The equation of state of the t–J model on a chain with four-rings, hexagons and five sites per cell

Spin-½ electrons move on an infinite one-dimensional lattice with sites A, B, C, D and E in each cell, and the operators c are projected so that no site is doubly occupied. Each cell's bonds, with the far end's cell offset in brackets, are of four types:
  α: A–B, B–C
  β: A–D, C–D
  γ: D–E
  δ: A–C(1), C–A(1)
Coordination numbers are 4 for A and C, 2 for B, 3 for D, and 1 for E.

  H = Σ_bonds [−t T_ij + J(S_i·S_j − (1/4) n_i n_j)],

with T_ij = Σ_σ (c†_iσ c_jσ + h.c.), n_i = n_i↑ + n_i↓ and S_i the spin at i. Here t = 1 and J = 1. Let e(n) be the ground-state energy per site at n electrons per site. What do bounds on it prove about the chemical potential, the charge gap at n = 1/5 and phase separation?

Bounds are rounded outwards (lower ones down, upper ones up), and the lines' intercepts down. Percentages come from the printed numbers.

Lower bounds come from Anderson's argument. In a symmetry-averaged state equivalent terms have equal means, so one cell of H − μ Σ n_i has the same mean as any cluster operator h with the same total coefficient for each type of term. That mean is at least the lowest level of h over all particle numbers. The equivalent sites are A ~ C. The coefficients are optimized on the sites A0 B0 D0 E0 C1, and then on A0 B0 C0 A1 B1 C1 D1 E1 A2 C2, there with T_ij and S_i·S_j allowed on further pairs, in 5 s a point. Sites are named by position, so B1 is site B of cell 1. Upper bounds are from matrix-product states of bond dimension up to 56. The gap between the two is given relative to the energy that the upper bound gains over uncorrelated sites, filled at random.

At n = 1/5, with sites numbered from 1 as listed, the coefficients on five sites, at μ = −2.08, round to
  h = −2 T_12 − 2 T_13 − T_34 − 2 T_15 + 2 S_1·S_2 + 2 S_1·S_3 + S_3·S_4 + 2 S_1·S_5 − 0.5 n_1 n_2 − 0.5 n_1 n_3 − 0.25 n_3 n_4 − 0.5 n_1 n_5 + 3.36 n_1 + 0.8 n_5 + 2.08 n_2 + 2.08 n_3 + 2.08 n_4.
With 0, 1, 2, … electrons the lowest levels are about 0.00, −1.201, −1.196, 0.26, 2.34, 5.61. The proved minimum gives e ≥ [−1.2014 − 2.08]/5 ≥ −0.657.

The table's other lower bounds, including all those on 10 sites, come from separate certificates that are not shown. Unless stated otherwise, what follows uses the better lower bound in each row. Each certificate holds at every density, as a line of slope μ below e(n).
n | lower bound, 5 sites | lower bound, 10 sites | upper bound | uncorrelated sites | gap | the better bound's line
1/10 | −0.329 | −0.322 | −0.304 | −0.004 | 6.0% | −0.03 − 2.924n
1/5 | −0.657 | −0.577 | −0.529 | −0.014 | 9.3% | −0.228 − 1.746n
3/10 | −0.861 | −0.731 | −0.684 | −0.032 | 7.2% | −0.331 − 1.335n
2/5 | −1.060 | −0.844 | −0.809 | −0.056 | 4.6% | −0.472 − 0.932n
1/2 | −1.113 | −0.923 | −0.879 | −0.088 | 5.6% | −0.607 − 0.632n
3/5 | −1.163 | −0.963 | −0.908 | −0.126 | 7.0% | −0.846 − 0.196n
4/5 | −1.152 | −0.973 | −0.914 | −0.224 | 8.6% | −1.11 + 0.171n
Exactly, e(0) = 0.

Since e is convex, its slopes on either side of n lie between those of any chords to a lower and a higher density. The best chords give:
  n = 1/10: μ ≥ (−0.322 − 0)/0.1 ≥ −3.22 and μ ≤ (−0.529 + 0.322)/0.1 ≤ −2.07
  n = 1/5: μ ≥ (−0.577 + 0.304)/0.1 ≥ −2.73 and μ ≤ (−0.809 + 0.577)/0.2 ≤ −1.16
  n = 3/10: μ ≥ (−0.731 + 0.529)/0.1 ≥ −2.02 and μ ≤ (−0.809 + 0.731)/0.1 ≤ −0.78
  n = 2/5: μ ≥ (−0.844 + 0.529)/0.2 ≥ −1.58 and μ ≤ (−0.879 + 0.844)/0.1 ≤ −0.35
  n = 1/2: μ ≥ (−0.923 + 0.809)/0.1 ≥ −1.14 and μ ≤ (−0.914 + 0.923)/0.3 ≤ 0.03
  n = 3/5: μ ≥ (−0.963 + 0.809)/0.2 ≥ −0.77 and μ ≤ (−0.914 + 0.963)/0.2 ≤ 0.25
  n = 4/5: μ ≥ (−0.973 + 0.879)/0.3 ≥ −0.32
The charge gap at n = 1/5, the jump of the slope, is at most −1.16 + 2.73 = 1.57. Chords cannot show that it is positive.

If two densities coexist, e is linear between them. That rules out these pairs, and any that enclose them:
  0 and 1/5: mixed with weights 1/2 and 1/2, they have energy at least −0.289, but e(1/10) ≤ −0.304;
  1/10 and 3/10: mixed with weights 1/2 and 1/2, they have energy at least −0.527, but e(1/5) ≤ −0.529;
  1/5 and 1/2: mixed with weights 1/3 and 2/3, they have energy at least −0.808, but e(2/5) ≤ −0.809;
  3/10 and 3/5: mixed with weights 2/3 and 1/3, they have energy at least −0.8084, but e(2/5) ≤ −0.809;
  2/5 and 4/5: mixed with weights 3/4 and 1/4, they have energy at least −0.877, but e(1/2) ≤ −0.879.

At a given μ the density minimizes e − μn. A line a + sn and a trial value Φ of e − μn then require a + (s − μ)n ≤ Φ.
  At μ = −2.3 the state with n = 1/10 reaches −0.074, so n ≥ (−0.074 + 0.030)/(−2.924 + 2.3) ≥ 0.07 and n ≤ (−0.074 + 0.331)/(−1.335 + 2.3) ≤ 0.27.
  At μ = −1.7 the state with n = 1/5 reaches −0.189, so n ≥ (−0.189 + 0.030)/(−2.924 + 1.7) ≥ 0.12 and n ≤ (−0.189 + 0.472)/(−0.932 + 1.7) ≤ 0.37.
  At μ = −1.1 the state with n = 2/5 reaches −0.369, so n ≥ (−0.369 + 0.228)/(−1.746 + 1.1) ≥ 0.21 and n ≤ (−0.369 + 0.607)/(−0.632 + 1.1) ≤ 0.51.
  At μ = −0.4 the state with n = 1/2 reaches −0.679, so n ≥ (−0.679 + 0.472)/(−0.932 + 0.4) ≥ 0.38 and n ≤ (−0.679 + 1.110)/(0.171 + 0.4) ≤ 0.76.